Bazley's bounds for two particles on a 3-sphere, with dipolar repulsion

Two spin-½ fermions on the surface of a 3-sphere in ℝ⁴ have H = −½(∇₁² + ∇₂²) + V, with V = 5/r³ along the chord r, for unit radius. E is the lowest level of symmetry ³Dᵉ, whose states are functions of r times x₁y₁ − x₂y₂.

Bounds are rounded outwards (lower ones down, upper ones up). Gaps come from the printed numbers.

Write the state as f(r) times the free state with orbital momenta 0 and 2. On f, H = 4 + K + V, and means ⟨…⟩ have the weight r⁴(4 − r²)^(3/2) on [0, 2]. Here Krᵏ = ¼k(k + 8) rᵏ − k(k + 3) rᵏ⁻², so Kr² = −10 + 5r² and Kr⁴ = −28r² + 12r⁴. ⟨Krᵏ⟩ = 0 and ⟨r⟩ = μ = (4096/945)/π ≈ 1.379680 give ⟨r⁻³⟩ = (63/128)μ, ⟨r⁻¹⟩ = (9/16)μ, ⟨r²⟩ = 2, ⟨r³⟩ = (24/11)μ, ⟨r⁴⟩ = 14/3, ⟨r⁵⟩ = (768/143)μ, ⟨r⁶⟩ = 12, ⟨r⁷⟩ = (2048/143)μ, ⟨r⁸⟩ = 33, ⟨r⁹⟩ = (98304/2431)μ and ⟨r¹¹⟩ = (5505024/46189)μ.

K has eigenfunctions f₀ = 1, f₁ = 1 − (1/2)r² and f₂ = 1 − (6/5)r² + (3/10)r⁴, at 0, 5 and 12, and ⟨f₁²⟩ = ⟨1 − r² + (1/4)r⁴⟩ = 1 − 2 + 7/6 = 1/6 and ⟨f₂²⟩ = ⟨1 − (12/5)r² + (51/25)r⁴ − (18/25)r⁶ + (9/100)r⁸⟩ = 1 − 24/5 + 238/25 − 216/25 + 297/100 = 1/20. If P projects on the first n, Schwarz's inequality gives Bazley's V ≥ P(PV⁻¹P)⁻¹P. K plus this smaller operator is an n × n matrix with all other levels untouched, so its levels are lower bounds. V⁻¹ = r³/5 needs
⟨f₀|r³|f₀⟩ = ⟨r³⟩ = (24/11)μ
⟨f₀|r³|f₁⟩ = ⟨r³ − (1/2)r⁵⟩ = (24/11)μ − (384/143)μ = −(72/143)μ
⟨f₁|r³|f₁⟩ = ⟨r³ − r⁵ + (1/4)r⁷⟩ = (24/11)μ − (768/143)μ + (512/143)μ = (56/143)μ
⟨f₀|r³|f₂⟩ = ⟨r³ − (6/5)r⁵ + (3/10)r⁷⟩ = (24/11)μ − (4608/715)μ + (3072/715)μ = (24/715)μ
⟨f₁|r³|f₂⟩ = ⟨r³ − (17/10)r⁵ + (9/10)r⁷ − (3/20)r⁹⟩ = (24/11)μ − (6528/715)μ + (9216/715)μ − (73728/12155)μ = −(1512/12155)μ
⟨f₂|r³|f₂⟩ = ⟨r³ − (12/5)r⁵ + (51/25)r⁷ − (18/25)r⁹ + (9/100)r¹¹⟩ = (24/11)μ − (9216/715)μ + (104448/3575)μ − (1769472/60775)μ + (12386304/1154725)μ = (504/4199)μ.
Normalized, V⁻¹ ≈ [[0.6020, −0.3403, 0.04142], [−0.3403, 0.6484, −0.3760], [0.04142, −0.3760, 0.6624]], which is inverted before rounding.
n = 1 gives the level 5/((24/11)μ) ≈ 1.661 < 5, so E − 4 ≥ 1.661.
For n = 2, inverting and adding K gives [[2.362, 1.240], [1.240, 7.193]], with lowest eigenvalue 4.7775 − √(2.4155² + 1.240²) ≈ 2.062 < 12, so E − 4 ≥ 2.062.
For n = 3, inverting and adding K gives [[2.7123, 1.9757, 0.9519], [1.9757, 8.7384, 1.9985], [0.9519, 1.9985, 14.5846]], with lowest eigenvalue 2.113 < 21, so E − 4 ≥ 2.112.

From above, ⟨1/r³ − (1/2)/r⟩ = (63/128)μ − (9/32)μ = (27/128)μ and ⟨1/r³ − 1/r + (1/4)r⟩ = (63/128)μ − (9/16)μ + (1/4)μ = (23/128)μ give the Ritz matrix [[3.395, 3.564], [3.564, 12.437]], with lowest eigenvalue 7.916 − √(4.521² + 3.564²) ≈ 2.159. Here are the bounds on E − 4, with gaps relative to V's shift of this level, about 2.12.
n | lower | upper | gap
1 | 1.661 | 3.396 | 82%
2 | 2.062 | 2.160 | 4.6%
4 | 2.1206 | 2.1229 | 0.11%
8 | 2.122446 | 2.122500 | 0.0025%
16 | 2.1224580 | 2.1224610 | 0.00014%
32 | 2.1224597232 | 2.1224597247 | 7.1×10⁻⁸%
Altogether 6.1224597232 ≤ E ≤ 6.1224597247.